Cutting a C₁₉H₁₃ anion with three hexagons and one heptagon into fragments: lower bounds in the Hubbard model

The neutral parent is C₁₉H₁₃, with the SMILES [CH]1C=CC=Cc2c1ccc1c2ccc2ccccc21. Its 19 carbons, numbered in that order, have one π orbital each, and the 22 bonds are 1–2–…–19, 1–7, 6–11, 10–19 and 14–19. The Hamiltonian is H = −t Σ hᵢⱼ + U Σ nᵢ↑nᵢ↓, where hᵢⱼ = Σσ (c†ᵢσ cⱼσ + h.c.) hops along a bond. Here t = 1 and U = 2, so energies are in units of t.

We bound E₀, the lowest energy of this finite lattice model with 20 π electrons, using interacting pieces of at most seven atoms.

Bounds are rounded outwards (lower ones down, upper ones up), unless marked “about”. Gaps and percentages come from the printed numbers.

From above, the best determinant found, which breaks spin symmetry with |n↑ − n↓| up to 0.47, gives −15.207 and a matrix-product state of bond dimension 200 gives E₀ ≤ −16.350, with a hopping energy of −24.5. For a lower bound, put xᵢ = nᵢ − 1 and qᵢ = xᵢ²/2. Since Σxᵢ = 1, the on-site terms equal 2Σqᵢ + 1, and any multiple μ(Σxᵢ − 1) can be subtracted. If H is cut into pieces, E₀ is at least the sum of their lowest eigenvalues, each taken over all electron numbers N and spins S (Anderson's bound).

Start with the hexagons and heptagons. Each term is shared equally among those of the four pieces that contain it. Here μ = 0.6, which leaves a constant of 1.6. Like pieces share a row.

piece | how many | N, S | energy ≥
−(h₁₂ + h₁₇ + h₂₃ + h₃₄ + h₄₅ + h₅₆) − 0.5h₆₇ + 2(q₁ + q₂ + q₃ + q₄ + q₅) + q₆ + q₇ − 0.6(x₁ + x₂ + x₃ + x₄ + x₅) − 0.3(x₆ + x₇) | 1 | 8, 0 | −5.700
−0.5(h₆₇ + h₁₀,₁₁) − (h₆,₁₁ + h₇₈ + h₈₉ + h₉,₁₀) + q₆ + q₇ + q₁₀ + q₁₁ + 2(q₈ + q₉) − 0.3(x₆ + x₇ + x₁₀ + x₁₁) − 0.6(x₈ + x₉) | 2 | 6, 0 | −5.151
−(h₁₄,₁₅ + h₁₅,₁₆ + h₁₆,₁₇ + h₁₇,₁₈ + h₁₈,₁₉) − 0.5h₁₄,₁₉ + q₁₄ + q₁₉ + 2(q₁₅ + q₁₆ + q₁₇ + q₁₈) − 0.3(x₁₄ + x₁₉) − 0.6(x₁₅ + x₁₆ + x₁₇ + x₁₈) | 1 | 6, 0 | −5.242

So E₀ ≥ 1.6 − 5.700 − 2×5.151 − 5.242 = −19.644. The pieces' ground states disagree: ⟨h₆₇⟩ is 0.03 in {1, 2, 3, 4, 5, 6, 7} but 0.76 in {6, 7, 8, 9, 10, 11} (the trial state has 1.03), and ⟨q₆⟩ is 0.179 in {1, 2, 3, 4, 5, 6, 7} but 0.202 in {6, 7, 8, 9, 10, 11} (the trial state has 0.199). Moving a little of a term to the piece where it contributes the higher energy raises the sum.

The next table tunes the shares, then adds a free-electron piece that spans the whole graph (its minimum is −Σ|one-electron levels|), and then lets overlapping pieces trade terms Sᵢ·Sⱼ, xᵢxⱼ and longer hops that cancel in the sum. Each entry has its own tuned μ.

pieces | how many | atoms in each | equal | tuned | free piece | trades | gap/hopping energy | seconds
bonds | 22 | 2 | −32.58 | −32.41 | −21.75 | −21.75 | 22% | 5.9
stars (an atom and its neighbours) | 19 | 3–4 | −20.75 | −19.58 | −19.15 | −18.76 | 9.8% | 9.7
connected triples | 31 | 3 | −22.86 | −21.96 | −19.77 | −19.41 | 12% | 17
hexagons and heptagons | 4 | 6–7 | −19.64 | −19.51 | −18.19 | −17.99 | 6.7% | 86
connected sets of four | 51 | 4 | −23.16 | −19.17 | −18.79 | −18.02 | 6.8% | 110
bonds with all their neighbours | 22 | 4–6 | −20.94 | −19.04 | −18.65 | −17.55 | 4.9% | 95

For the bonds with all their neighbours, the three steps remove 41%, 8% and 24% of the equal shares' gap. The bonds with all their neighbours end above the hexagons and heptagons, although the latter have up to seven atoms. Without the free piece, the tuned bonds do worse than simply dropping U, which gives about −25.73.

Here is a whole certificate on the hexagons and heptagons, with the shares from the column “free piece” rounded. Here μ = 0.6, which leaves a constant of 1.6. A piece's slack is its mean in the trial state less its bound.

piece | copies | N, S | energy ≥ | slack
−0.85(h₁₂ + h₂₃ + h₃₄ + h₄₅) − 0.6(h₁₇ + h₅₆) − 0.45h₆₇ + 2(q₁ + q₂ + q₃ + q₄ + q₅) + 1.4q₆ + 1.15q₇ − 0.55(x₁ + x₂ + x₃ + x₄) − 0.5x₅ − 0.15x₆ − 0.1x₇ | 1 | 8, 1 | −3.770 | 0.249
−0.15h₆₇ − 0.2(h₆,₁₁ + h₁₀,₁₁) − 0.55h₇₈ − 0.7h₈₉ − 0.5h₉,₁₀ + 0.6q₆ + 0.85q₇ + 2(q₈ + q₉) + 1.5q₁₀ + 0.9q₁₁ − 0.3x₆ − 0.4x₇ − 0.55(x₈ + x₉) − 0.35x₁₀ − 0.25x₁₁ | 1 | 7, 1/2 | −1.658 | 0.387
−0.15(h₁₀,₁₁ + h₁₀,₁₉ + h₁₄,₁₉) − 0.45h₁₁,₁₂ − 0.75h₁₂,₁₃ − 0.5h₁₃,₁₄ + 0.5q₁₀ + 1.1q₁₁ + 2(q₁₂ + q₁₃) + 0.9q₁₄ + 0.6q₁₉ − 0.2(x₁₀ + x₁₉) − 0.3x₁₁ − 0.55(x₁₂ + x₁₃) − 0.25x₁₄ | 1 | 6, 0 | −1.557 | 0.384
−0.55h₁₄,₁₅ − 0.2h₁₄,₁₉ − 0.9h₁₅,₁₆ − 0.95h₁₆,₁₇ − 0.85h₁₇,₁₈ − 0.5h₁₈,₁₉ + 1.1q₁₄ + 2(q₁₅ + q₁₆ + q₁₇ + q₁₈) + 1.4q₁₉ − 0.35x₁₄ − 0.6(x₁₅ + x₁₆ + x₁₇) − 0.55x₁₈ − 0.4x₁₉ | 1 | 6, 0 | −3.170 | 0.244
−0.15(h₁₂ + h₂₃ + h₃₄ + h₄₅ + h₁₇,₁₈) − 0.4(h₁₇ + h₅₆ + h₆₇) − 0.8h₆,₁₁ − 0.45(h₇₈ + h₁₄,₁₅) − 0.3h₈₉ − 0.5(h₉,₁₀ + h₁₃,₁₄ + h₁₈,₁₉) − 0.65(h₁₀,₁₁ + h₁₄,₁₉) − 0.85h₁₀,₁₉ − 0.55h₁₁,₁₂ − 0.25h₁₂,₁₃ − 0.1h₁₅,₁₆ − 0.05h₁₆,₁₇ − 0.05(x₁ + x₂ + x₃ + x₄ + x₈ + x₉ + x₁₀ + x₁₁ + x₁₂ + x₁₃ + x₁₈) − 0.1(x₅ + x₇) − 0.15x₆ | 1 | free | −9.687 | 0.626

So E₀ ≥ 1.6 − 3.770 − 1.658 − 1.557 − 3.170 − 9.687 = −18.242. The slacks add up to 1.890, which is this certificate's gap up to rounding, and 33% of that lies in the free piece. The best entry in the table of all the cuts gives −17.55 ≤ E₀ ≤ −16.350.